Certifying the spin gap of a nine-site piece of the triangular lattice in the Hubbard model

The sites, with one orbital each, lie on a triangular grid:

 1   2       3
   4   5   6   7
         8
       9

The 12 nearest-neighbour bonds are 1–2, 4–5–6–7, 8–9, 1–4, 2–4, 2–5, 3–6, 3–7, 5–8 and 6–8. The Hamiltonian is H = −t Σ hᵢⱼ + U Σ nᵢ↑nᵢ↓, where hᵢⱼ = Σσ (c†ᵢσ cⱼσ + h.c.) hops along a bond. Here t = −1 and U = 8, so energies are in units of |t|.

For six electrons in this finite lattice model, E(S) is the lowest energy with total spin S. Which spin lies lowest, and by how much?

Bounds are rounded outwards (lower ones down, upper ones up). Gaps and ratios come from the rounded numbers.

The one-electron levels are −1.927, −1.672, −1 (twice), −0.784, 0.109, 1.143, 2.122 and 3.010, so six free electrons leave an open shell, with two in the two orbitals at −1. That level is spanned by |2⟩ − |4⟩ and |3⟩ − |7⟩, which share no site.

S | multiplets | free electrons | E(S) ≤ (numerical eigenvector)
0 | 2,520 | −9.20 | −6.7239
1 | 3,402 | −9.20 | −6.7062
2 | 1,050 | −8.31 | −6.6161
3 | 84 | −6.27 | −6.2741

The trial states suggest Δ = E(1) − E(0) ≈ 0.0177, but a positive lower bound on Δ needs a lower bound on E(1) above −6.7239. We minimize ⟨H⟩ over moments for which ⟨A†B⟩ is a positive semidefinite matrix, and verify the dual solution in interval arithmetic. The sector enters as ⟨A†Z⟩ = 0 for Z = Σnᵢ − 6 and the total Sᶻ − S and S⁺, which annihilate a multiplet's top state. Moments are averaged over the four permutations of the sites that preserve H. Rung 0 draws A and B from 1, cᵢσ, nᵢ, nᵢ↑nᵢ↓, cᵢ↑cᵢ↓ and the spins Sᵢ, and each later rung adds a family, all together with adjoints, spin-rotated images and i ↔ j.

rung | added | moments | seconds | E(0) ≥ | E(1) ≥ | Δ ≥ | Δ ≤
0 | – | 173 and 314 | 0.2 | −9.1974 | −9.1974 | −2.4735 | 2.4912
1 | nᵢ↓cᵢ↑ on the 9 sites | 240 and 448 | 0.2 | −8.1032 | −7.9330 | −1.2091 | 1.3970
2 | Sᶻᵢcⱼ↑ + S⁻ᵢcⱼ↓ on the 12 bonds | 520 and 1050 | 1.1 | −7.0617 | −7.0383 | −0.3144 | 0.3555
3 | Sᶻᵢcₖ↑ + S⁻ᵢcₖ↓ on the 11 pairs i, k two bonds apart | 922 and 1984 | 4.8 | −6.9921 | −6.9720 | −0.2481 | 0.2859
4 | Sᶻᵢ(nⱼ↓ − ½)cⱼ↑ + S⁻ᵢ(nⱼ↑ − ½)cⱼ↓ on the 12 bonds | 1491 and 3132 | 16 | −6.8518 | −6.8361 | −0.1122 | 0.1456
5 | c†ᵢσ cⱼσ′ and cᵢσ cⱼσ′ on the 12 bonds | 1740 and 3770 | 26 | −6.8226 | −6.8058 | −0.0819 | 0.1164

No rung proves Δ > 0: the last leaves 0.0996 between the bounds on E(1), which is 5.6 times the expected gap. The differences of each rung's two lower bounds, 0.1702, 0.0234, 0.0201, 0.0157 and 0.0168 from rung 1 on, are only estimates. At rung 3, a rotation-invariant mixture with only ⟨S²⟩ ≥ 2 has 922 moments and gives E(1) ≥ −6.9959, a loss of 0.0239. Keeping Sᶻ = 1 but dropping the condition on S⁺ gives −6.9745, a loss of 0.0025.

Some uncertified moments at rung 5, beside the symmetry-averaged trial states', are:

moment | S = 0, optimum | S = 0, trial | S = 1, optimum | S = 1, trial
⟨Sᶻ₁⟩ | 0.000 | 0.000 | 0.084 | 0.025
⟨Sᶻ₂⟩ | 0.000 | 0.000 | 0.226 | 0.245
⟨Sᶻ₃⟩ | 0.000 | 0.000 | 0.182 | 0.211
⟨Sᶻ₅⟩ | 0.000 | 0.000 | −0.014 | −0.004
⟨Sᶻ₆⟩ | 0.000 | 0.000 | 0.101 | 0.109
⟨Sᶻ₈⟩ | 0.000 | 0.000 | 0.005 | −0.007
⟨Sᶻ₉⟩ | 0.000 | 0.000 | 0.006 | −0.036
⟨h₁₂⟩ | −0.659 | −0.655 | −0.655 | −0.654
⟨h₂₄⟩ | −0.535 | −0.552 | −0.539 | −0.555
⟨h₂₅⟩ | −0.546 | −0.527 | −0.538 | −0.523
⟨h₃₆⟩ | −0.564 | −0.553 | −0.565 | −0.556
⟨h₃₇⟩ | −0.731 | −0.744 | −0.730 | −0.738
⟨h₅₆⟩ | −0.408 | −0.366 | −0.408 | −0.368
⟨h₅₈⟩ | −0.646 | −0.647 | −0.652 | −0.632
⟨h₆₈⟩ | −0.583 | −0.586 | −0.569 | −0.584
electrons per orbital at −1.927 | 1.496 | 1.478 | 1.483 | 1.460
electrons per orbital at −1.672 | 1.448 | 1.446 | 1.435 | 1.444
electrons per orbital at −1.000 | 0.992 | 1.000 | 0.993 | 1.000
electrons per orbital at −0.784 | 0.630 | 0.600 | 0.654 | 0.620

For other values of U the first rungs give these lower bounds on Δ.

U | E(0) ≤ | E(1) ≤ | difference | rung 1 | rung 2 | rung 3
−8 | −26.905 | −21.569 | 5.336 | 3.967 | 4.269 | 4.396
−2 | −12.537 | −11.395 | 1.142 | 0.641 | 0.821 | 0.847
1 | −8.445 | −8.442 | 0.003 | −0.125 | −0.027 | −0.017
2 | −7.903 | −7.896 | 0.007 | −0.377 | −0.083 | −0.054
4 | −7.254 | −7.240 | 0.014 | −0.800 | −0.194 | −0.138
16 | −6.412 | −6.415 | −0.003 | −1.465 | −0.401 | −0.341